Ground-state bootstrap of two coupled Kerr oscillators

Bosonic modes a and b have, with no cut-off on the number of quanta,
  H = a†²a² − a†a + b†²b² − b†b + 0.5(a†²b² + b†²a²) − 0.5(a†b + b†a).
Bound its lowest eigenvalue E₀ on both sides.

Bounds, including derived ones, are rounded outwards (lower ones down, upper ones up). Widths, growth factors and percentages come from the printed numbers.

H conserves a†a + b†b. Means are taken in a ground state, averaged over all phase rotations that fix H, (a, b) → (b, a) and complex conjugation, so they are real. The equations of motion are
  [a, H] = 2a†a² + a†b² − a − 0.5b
  [b, H] = b†a² + 2b†b² − 0.5a − b
No operator lowers the ground energy, so ⟨O†[H, O]⟩ ≥ 0:
  O = a: −2⟨a†²a²⟩ − ⟨b†²a²⟩ + ⟨a†a⟩ + 0.5⟨b†a⟩ ≥ 0
  O = a†: 2⟨a†²a²⟩ + ⟨b†²a²⟩ + 3⟨a†a⟩ − 0.5⟨b†a⟩ − 1 ≥ 0
  O = a†a: −2⟨b†²a²⟩ + 0.5⟨b†a⟩ ≥ 0
  O = a†b: −⟨a†b†²a³⟩ + 2⟨a†²b†a²b⟩ + ⟨b†³a²b⟩ − 2⟨a†b†²ab²⟩ + 0.5⟨a†b†a²⟩ − ⟨b†²a²⟩ + 4⟨a†b†ab⟩ − 0.5⟨b†²ab⟩ − 2⟨b†²b²⟩ + 0.5⟨b†a⟩ ≥ 0

For a short certificate, H equals −2.7 + Σ v†Gv, where the positive pivots of G's Gaussian elimination show that it is a sum of squares:
  v = (b†b, b†a, a†b, a†a, 1), G = [0.52, 0.0322, 0.1318, −0.0671, −0.77935; 0.0322, 0.0387, 0.021, 0.1318, −0.282; 0.1318, 0.021, 0.0387, 0.0322, −0.2824; −0.0671, 0.1318, 0.0322, 0.52, −0.77935; −0.77935, −0.282, −0.2824, −0.77935, 2.7], pivots ≈ 0.52, 0.037, 8.0×10⁻⁴, 0.0044, 0.018
    v†Gv = 0.52a†²a² + 0.164(a†²ab + a†b†a²) + 0.021(a†²b² + b†²a²) − 0.0568a†b†ab + 0.164(a†b†b² + b†²ab) + 0.52b†²b² − a†a − 0.5(a†b + b†a) − b†b + 2.7
  v = (b², ab, a²), G = [0.48, −0.164, 0.479; −0.164, 0.0568, −0.164; 0.479, −0.164, 0.48], pivots ≈ 0.48, 7.7×10⁻⁴, 0.0018
    v†Gv = 0.48a†²a² − 0.164(a†²ab + a†b†a²) + 0.479(a†²b² + b†²a²) + 0.0568a†b†ab − 0.164(a†b†b² + b†²ab) + 0.48b†²b²
So E₀ ≥ −2.7. With squares only, the optimum has ⟨(a†a − 1)(a†a − 2)⟩ = −0.066, which no whole number of quanta allows. Imposing the sign of such products, near the mean numbers that diagonalization gives for the Kerr modes and their total, closes 2.2% of its distance from the best upper bound found below.

By themselves, squares O†O with O above degree 2 add nothing, since their leading terms can't cancel. They count in the rows that impose both ⟨O†O⟩ ≥ 0 and ⟨O†[H, O]⟩ ≥ 0, which do not use the products. The table has the least and greatest ⟨H⟩ that the constraints allow, for all O up to a degree, from exactly checked semidefinite duals. The width between them is relative to 1.18, the best upper bound's gain over the best coherent state, whose energy is about −1.125.

constraints | free moments | lower | upper | width | seconds
squares only | 6 | −2.6748 | none | — | 0.07
squares and such products | 6 | −2.6665 | none | — | 0.09
both, degree 2 | 11 | −2.6748 | −0.374 | 1.9 | 0.1
both, degree 3 | 18 | −2.449 | −1.055 | 1.2 | 0.3
both, degree 4 | 26 | −2.30277564 | −1.961 | 0.29 | 0.6
both, degree 5 | 36 | −2.30277564 | −2.30277563 | 8.5×10⁻⁹ | 1

A trial state with 30 oscillator states a mode gives E₀ ≤ −2.30277563. With constraints left out at degree 4, and a looser tolerance that alone can cost up to 2×10⁻⁸, each bound's distance from the opposite end of the best interval, [−2.30277564, −2.30277563], grows by the factor in brackets:

restriction | lower | upper
O above degree 2 only annihilates | −2.6743 (×3.7×10⁷) | −0.374 (×5.6)
O above degree 2 has at most one creation operator | −2.335 (×3.2×10⁶) | −0.705 (×4.7)
no O above degree 2 mixes modes | −2.595 (×2.9×10⁷) | −0.615 (×4.9)
⟨O†[H, O]⟩ ≥ 0 only to degree 3, stationarity kept | −2.30277565 (×2.0) | −1.682 (×1.8)
⟨O†O⟩ only to degree 3 | −2.428 (×1.3×10⁷) | −1.675 (×1.8)

With ⟨H⟩ at most the trial state's energy, the constraints bound other means, beside uncertified values.

mean of | certified at degree 4 | an optimum with squares only
a†a | [0.99999, 1.00001] | 1.45
a†²a² | [0.08397, 0.08398] | 0.83
a†b + b†a | [1.10940, 1.10941] | 1.47
a†b†ab | [0.91602, 0.91603] | 2.16

The best coherent state, rounded to a = 0.8 + 0.6i and b = 0.8 − 0.6i, gives E₀ ≤ −1.123. On the Fock states |0, 2⟩, |1, 1⟩, |2, 0⟩,
  H = [0, −0.5√2, 1; −0.5√2, −2, −0.5√2; 1, −0.5√2, 0],
and the vector (0.21, 1, 0.21) gives E₀ ≤ −2.30267. The ratio ⟨a†²a²⟩/⟨a†a⟩² is in [0.0839, 0.0840], so the number distribution is narrower than Poisson's. The covariance of a†a and b†b is negative, in [−0.08401, −0.08395].